Bounds on the magnetization curve of the mixed-spin (1/2, 1) Heisenberg antiferromagnet on the pendant-spin triakis triangular lattice, J = (1/3, 1/2, 1/4, 1)

Spins 1/2 (A and C sites) and 1 (B and D sites) sit on the infinite triakis triangular lattice with one extra site hanging from every site. Its 2D cell has six sites (A, B1, B2, C, D1, D2), and A(1,0) is A shifted by (1,0) cells. Each cell's twelve bonds form four symmetry classes:
class 1, J₁ = 1/3: A–A(1,0), A–A(0,1), A–A(1,−1) (making a connected net)
class 2, J₂ = 1/2: A–B1, A–B1(−1,0), A–B1(0,−1), A–B2, A–B2(1,0), A–B2(0,1) (making a connected net)
class 3, J₃ = 1/4: A–C (to the pendant sites, making dimers)
class 4, J₄ = 1: B1–D1, B2–D2 (to the pendant sites, making dimers)
H = Σ J Sᵢ·Sⱼ − h Σ Sᶻᵢ counts each bond once, with ħ = 1. Bound the ground-state energy per site e at every h ≥ 0, and the field h* at which all spins become polarized.

Decimal bounds and ranges are rounded outwards (lower ends down, upper ends up). Gaps and the trial energy's size come from the rounded bounds.

Let c₁, c₂, c₃, c₄ be the mean of ⟨S·S⟩ over each class, and m that of ⟨Sᶻ⟩, which by site letter is m = (1/6)m(A) + (1/3)m(B) + (1/6)m(C) + (1/3)m(D). Then e = (1/6)c₁ + (1/2)c₂ + (1/24)c₃ + (1/3)c₄ − hm. A piece with total spin T has Tᶻ ≤ T, so any rising line under its levels, plotted against T, is an operator inequality in Tᶻ. Averaged over the piece's symmetry copies, it holds for these means in any state. S₁, S₂, … are a piece's spins as listed, and a sum of spins shares its letter with its quantum number.

The bond A–A(1,0) has levels −3/4, 1/4 at T = 0, 1, so c₁ ≥ max[−3/4, 2m(A) − 3/4].
The bond A–B1 has levels −1, 1/2 at T = 1/2, 3/2, so c₂ ≥ max[−1, (3/2)m(A) + (3/2)m(B) − 7/4].
The bond A–C likewise gives c₃ ≥ max[−3/4, m(A) + m(C) − 3/4].
The bond B1–D1 has levels −2, −1, 1 at T = 0, 1, 2, so c₄ ≥ max[−2, m(B) + m(D) − 2, 2m(B) + 2m(D) − 3].
(a) On the tetrahedron {A, A(1,0), A(0,1), B1}, T = S₁+S₂+S₃+S₄ gives S₁·S₂ + S₁·S₃ + S₁·S₄ + S₂·S₃ + S₂·S₄ + S₃·S₄ = (1/2)T(T+1) − 17/8. Its lowest level for each T is −7/4, −1/4, 9/4 at T = 1/2, 3/2, 5/2, and Tᶻ averages to 3m(A) + m(B). So
  3c₁ + 3c₂ ≥ max[−7/4, (9/2)m(A) + (3/2)m(B) − 5/2, (15/2)m(A) + (5/2)m(B) − 4].
(b) On the six-arm star {A, B1, B2, B1(−1,0), B1(0,−1), B2(1,0), B2(0,1)}, K = S₂+…+S₇ and T = S₁+K give S₁·K = (1/2)T(T+1) − (1/2)K(K+1) − 3/8. Its lowest level for each T is −1, −3/2, −2, −5/2, −3, −7/2, 3 at T = 1/2, 3/2, 5/2, 7/2, 9/2, 11/2, 13/2, and Tᶻ averages to m(A) + 6m(B). So
  6c₂ ≥ max[−7/2, (13/2)m(A) + 39m(B) − 157/4].
(c) On the 5-site piece {B1, D1, A, A(1,0), A(0,1)}, K = S₃+S₄+S₅, L = S₂+K and T = S₁+L give 3S₁·L + 2(S₃·S₄ + S₃·S₅ + S₄·S₅) = (3/2)T(T+1) − (3/2)L(L+1) + K(K+1) − 21/4. Its lowest level for each T is −9, −9, −3/2, 9 at T = 1/2, 3/2, 5/2, 7/2, and Tᶻ averages to 3m(A) + m(B) + m(D). So
  6c₁ + 9c₂ + 3c₄ ≥ max[−9, (45/2)m(A) + (15/2)m(B) + (15/2)m(D) − 81/4, (63/2)m(A) + (21/2)m(B) + (21/2)m(D) − 111/4].

Minimizing e under these, with c₁ ≤ 1/4, c₂ ≤ 1/2, c₃ ≤ 1/4, c₄ ≤ 1, |m(A)| ≤ 1/2, |m(B)| ≤ 1, |m(C)| ≤ 1/2 and |m(D)| ≤ 1, gives a broken line:
h | optimal c₁, c₂, c₃, c₄ | optimal m(A), m(B), m(C), m(D) | e ≥
0 to 1/4 | 1/4, −1/2, −3/4, −2 | 1/6, 2/3, −1/6, −2/3 | −29/32
1/4 to 11/20 | 1/4, −1/2, 1/4, −2 | 1/2, −1/3, 1/2, 1/3 | −83/96 − (1/6)h
11/20 to 17/20 | 1/4, −7/12, 1/6, −7/4 | 5/12, −1/4, 1/2, 1/2 | −119/144 − (17/72)h
17/20 to 23/20 | 0, −7/12, 0, −5/4 | 1/4, −1/4, 1/2, 1 | −17/24 − (3/8)h
23/20 to 7/4 | 0, −7/12, −1/12, −1 | 1/6, 0, 1/2, 1 | −181/288 − (4/9)h
7/4 to 169/76 | 1/12, −7/12, −1/36, −1 | 2/9, 0, 1/2, 1 | −529/864 − (49/108)h
169/76 to 47/20 | 1/4, −7/12, 0, −1/2 | 1/4, 1/4, 1/2, 1 | −5/12 − (13/24)h
47/20 to 11/4 | 1/4, −7/12, −5/36, 1/3 | 1/9, 2/3, 1/2, 1 | −125/864 − (71/108)h
11/4 to 71/20 | 0, −7/12, −7/18, 5/6 | −5/36, 11/12, 1/2, 1 | −13/432 − (151/216)h
71/20 to 129/28 | −13/444, −41/74, −59/148, 33/37 | −11/74, 35/37, 1/2, 1 | −13/10656 − (157/222)h
129/28 to 461/84 | −25/444, −1/37, −11/148, 35/37 | 13/74, 36/37, 1/2, 1 | 3083/10656 − (57/74)h
above 461/84 | 1/4, 1/2, 1/4, 1 | 1/2, 1, 1/2, 1 | 61/96 − (5/6)h
As e is concave in h, and its slope is at least −5/6, only the corners need proof, each by a positive combination of the inequalities. For example:
  h = 0: e = (1/6)(−c₁) + (1/24)c₃ + (1/6)c₄ + (1/6)(2c₁ + 3c₂ + c₄) ≥ −1/24 − 1/32 − 1/3 − 1/2 = −29/32
  h = 169/76: e = (25/76)(−m(C)) + (5/76)(−m(D)) + (1/24)(c₃ − m(A) − m(C)) + (6/19)(c₄ − 2m(B) − 2m(D)) + (5/76)(2c₁ + 2c₂ − 3m(A) − m(B)) + (6/19)c₂ + (1/114)(4c₁ + 6c₂ + 2c₄ − 15m(A) − 5m(B) − 5m(D)) ≥ −25/152 − 5/76 − 1/32 − 18/19 − 25/228 − 7/38 − 9/76 = −2957/1824
  h = 461/84: e = (55/63)(−m(C)) + (293/252)(−m(D)) + (4/35)(2c₂ − 3m(A) − 3m(B)) + (1/24)(c₃ − m(A) − m(C)) + (1/3)(c₄ − 2m(B) − 2m(D)) + (1/36)(6c₁ + 6c₂ − 15m(A) − 5m(B)) + (11/1260)(12c₂ − 13m(A) − 78m(B)) ≥ −55/126 − 293/252 − 2/5 − 1/32 − 1 − 2/9 − 1727/2520 = −7939/2016

Trial states give upper bounds. In the cone state the spins have azimuth 0° at A, 180° at B1, 180° at B2, 180° at C, 0° at D1, 0° at D2 in every cell, and one polar angle θ. So e ≤ −(53/96) sin²θ + (61/96) cos²θ − (5/6)h cos θ, which is least at cos θ = (20/57)h, up to 1.
State 1 has each class-4 bond at its lowest level with T = Tᶻ = 0, and the other spins up: c₁ = 1/4, c₂ = 0, c₃ = 1/4, c₄ = −2 and m = 1/6, so e ≤ −59/96 − (1/6)h.
State 2 has each class-4 bond at its lowest level with T = Tᶻ = 1, and the other spins up: c₁ = 1/4, c₂ = 1/4, c₃ = 1/4, c₄ = −1 and m = 1/2, so e ≤ −5/32 − (1/2)h.
State 3 has A down and the rest up: c₁ = 1/4, c₂ = −1/2, c₃ = −1/4, c₄ = 1 and m = 2/3, so e ≤ 11/96 − (2/3)h.
State 4 has all spins up: c₁ = 1/4, c₂ = 1/2, c₃ = 1/4, c₄ = 1 and m = 5/6, so e ≤ 61/96 − (5/6)h.

The pieces are added one at a time below. Gaps are relative to 0.614, the size of the trial energy at h = 0. The last column is what the inequalities allow once e is at most the trial energy, before that is rounded.
h | e ≥ from bonds | with (a) | with (b) | with (c) | e ≤ | gap | m over its saturated value
0 | −1.323 | −1.073 | −0.990 | −0.907 | −0.614 (state 1) | 48% | ≤ 0.55
1 | −1.386 | −1.198 | −1.099 | −1.084 | −0.781 (state 1) | 49% | ≤ 0.81
2 | −1.803 | −1.601 | −1.525 | −1.520 | −1.218 (state 3) | 49% | 0.21 to 0.94
3 | −2.386 | −2.166 | −2.128 | −2.128 | −1.885 (state 3) | 40% | 0.48 to 0.99
4 | −2.990 | −2.837 | −2.831 | −2.831 | −2.697 (state 4) | 22% | 0.73 to 1.00
5 | −3.678 | −3.573 | −3.563 | −3.563 | −3.531 (state 4) | 5.2% | 0.84 to 1.00

Above h = 461/84 the lower bound equals the polarized state's energy, so h* ≤ 461/84. The cone is lower than that state up to h = 57/20. Small tilts εu, with u = 9, −1, −1, 0, 0, 0 on A, B1, B2, C, D1, D2 and reversed with each step along the first axis, do better. As Σ(uᵢ − uⱼ)² is 648, 528, 81 and 2 by class, they change a cell's energy by ε²/2 times hΣSᵢuᵢ² − ΣJSᵢSⱼ(uᵢ − uⱼ)² = (85/2)h − 3089/16, which is negative for h < 3089/680. So 4.542 ≤ h* ≤ 5.489.